A one-dimensional mixture of four Bose gases with contact repulsion

Spinless particles fill an infinite line, with ħ = 1, total density 1 and pair potentials λc δ(x − x′). We bound the ground-state energy per particle, E, at λ = 0.02, 0.2, 1 and 10.

Species | Density | Mass | c with A | c with B | c with C | c with D
A (boson) | 0.3 | 1 | 3 | 4 | 2 | 0
B (boson) | 0.2 | 1 | 4 | 5 | 2 | 3
C (boson) | 0.2 | 1 | 2 | 2 | 4 | 2
D (boson) | 0.3 | 1 | 0 | 3 | 2 | 3

Bounds on E and e(γ) are rounded outwards (lower ones down, upper ones up). Gaps come from the printed numbers.

A Lieb–Liniger gas of density n, inverse mass μ and coupling g has the energy density μn³e(γ)/2, with γ = g/(μn). Here e rises from γ at weak coupling to π²/3, and is enclosed from its integral equation, at the unrounded γ. The lowest state of any symmetry is bosonic, so this is a lower bound for any set of species that share μ and g. Split H into such pieces, where the μ's of those that hold a species add to at most its 1/mass, and the g's of those that hold a pair to at most its λc. The pieces' energies add to a lower bound.

λ | Piece | n | μ | g | γ | e(γ) ≥ | Energy
0.02 | BCD | 0.7 | 0.45 | 0.04 | 0.127 | 0.10882 | 0.008398
0.02 | AB | 0.5 | 0.23 | 0.02 | 0.174 | 0.14508 | 0.002086
0.02 | AC | 0.5 | 0.546 | 0.04 | 0.147 | 0.12410 | 0.004235
0.02 | BD | 0.5 | 0.23 | 0.02 | 0.174 | 0.14508 | 0.002086
0.02 | B | 0.2 | 0.09 | 0.02 | 1.11 | 0.69236 | 0.000249
So E ≥ 0.01705. Unused coupling: AB 0.06.
0.2 | ABC | 0.7 | 0.48 | 0.4 | 1.19 | 0.7290 | 0.06001
0.2 | AB | 0.5 | 0.26 | 0.2 | 1.54 | 0.8778 | 0.01426
0.2 | BD | 0.5 | 0.26 | 0.2 | 1.54 | 0.8778 | 0.01426
0.2 | CD | 0.5 | 0.519 | 0.4 | 1.54 | 0.8790 | 0.02851
So E ≥ 0.1170. Unused coupling: AB 0.2, BB 0.2, BD 0.4.
1 | ABC | 0.7 | 0.29 | 1 | 4.93 | 1.756 | 0.0873
1 | BCD | 0.7 | 0.27 | 0.993 | 5.25 | 1.809 | 0.0838
1 | AB | 0.5 | 0.25 | 1 | 8.00 | 2.146 | 0.0335
1 | AC | 0.5 | 0.19 | 0.75 | 7.89 | 2.136 | 0.0254
1 | BD | 0.5 | 0.188 | 0.75 | 7.98 | 2.144 | 0.0252
1 | CD | 0.5 | 0.25 | 1.007 | 8.06 | 2.151 | 0.0336
1 | A | 0.3 | 0.27 | 0.25 | 3.09 | 1.374 | 0.0050
1 | B | 0.2 | 0.002 | 1.257 | 3140 | 3.285 | 0.00003
1 | D | 0.3 | 0.292 | 0.25 | 2.85 | 1.312 | 0.0052
So E ≥ 0.299. Unused coupling: AB 2, AC 0.25, BC 0.007, BD 1.257, CC 0.25.
10 | ABC | 0.7 | 0.51 | 11 | 30.8 | 2.902 | 0.2538
10 | BCD | 0.7 | 0.488 | 9 | 26.3 | 2.844 | 0.2380
10 | A | 0.3 | 0.49 | 19 | 129 | 3.190 | 0.0211
10 | B | 0.2 | 0.002 | 30 | 75000 | 3.288 | 0.00003
10 | C | 0.2 | 0.002 | 20 | 50000 | 3.288 | 0.00003
10 | D | 0.3 | 0.512 | 21 | 137 | 3.195 | 0.0221
So E ≥ 0.535. Unused coupling: AB 29, AC 9, BD 21, CD 11.

From above, a group of species shares one Lieb–Liniger wavefunction, with μ averaged over its particles and g over its pairs. Groups that overlap are independent, and add the mean field λc n n′ for each two of their species. Separate domains divide the line; n is then the density inside one, and its energy is weighted by its share.

λ | Group | Domain (share) | n | μ | g | γ | e(γ) ≤ | Energy
0.02 | A | 1 (0.51) | 10/17 | 1 | 0.06 | 0.102 | 0.08886 | 0.004612
0.02 | D | 1 (0.51) | 10/17 | 1 | 0.06 | 0.102 | 0.08886 | 0.004612
0.02 | B | 2 (0.49) | 20/49 | 1 | 0.1 | 0.245 | 0.1975 | 0.003290
0.02 | C | 2 (0.49) | 20/49 | 1 | 0.08 | 0.196 | 0.1617 | 0.002694
Mean field adds 0.003265, so E ≤ 0.01848.
0.2 | A | 1 (0.51) | 10/17 | 1 | 0.6 | 1.02 | 0.6490 | 0.03369
0.2 | D | 1 (0.51) | 10/17 | 1 | 0.6 | 1.02 | 0.6490 | 0.03369
0.2 | B | 2 (0.49) | 20/49 | 1 | 1 | 2.45 | 1.197 | 0.01994
0.2 | C | 2 (0.49) | 20/49 | 1 | 0.8 | 1.96 | 1.037 | 0.01728
Mean field adds 0.03265, so E ≤ 0.1373.
1 | A | 1 (0.5) | 0.6 | 1 | 3 | 5.00 | 1.769 | 0.0955
1 | D | 1 (0.5) | 0.6 | 1 | 3 | 5.00 | 1.769 | 0.0955
1 | BC | 2 (0.5) | 0.8 | 1 | 3.25 | 4.06 | 1.598 | 0.2045
So E ≤ 0.396.
10 | A | 1 (0.49) | 30/49 | 1 | 30 | 49.0 | 3.038 | 0.1708
10 | D | 1 (0.49) | 30/49 | 1 | 30 | 49.0 | 3.038 | 0.1708
10 | BC | 2 (0.51) | 40/51 | 1 | 32.5 | 41.4 | 2.995 | 0.3685
So E ≤ 0.711.

Method | λ = 0.02 | λ = 0.2 | λ = 1 | λ = 10
E ≥, pieces of one species (0.03 s per λ) | 0.00712 | 0.0417 | 0.084 | 0.111
E ≥, pieces of up to two species (0.1 s) | 0.01448 | 0.0956 | 0.239 | 0.384
E ≥, pieces of up to three species (0.2 s) | 0.01705 | 0.1170 | 0.299 | 0.535
E ≥, pieces of up to four species (0.2 s) | 0.01705 | 0.1170 | 0.299 | 0.535
E ≤, all independent | 0.02193 | 0.1898 | 0.825 | 7.512
E ≤, one group | 0.02167 | 0.1756 | 0.588 | 1.402
E ≤, all apart | 0.03166 | 0.2429 | 0.737 | 1.471
E ≤, best grouping | 0.01848 | 0.1373 | 0.396 | 0.711
best gap/upper bound | 7.7% | 15% | 24% | 25%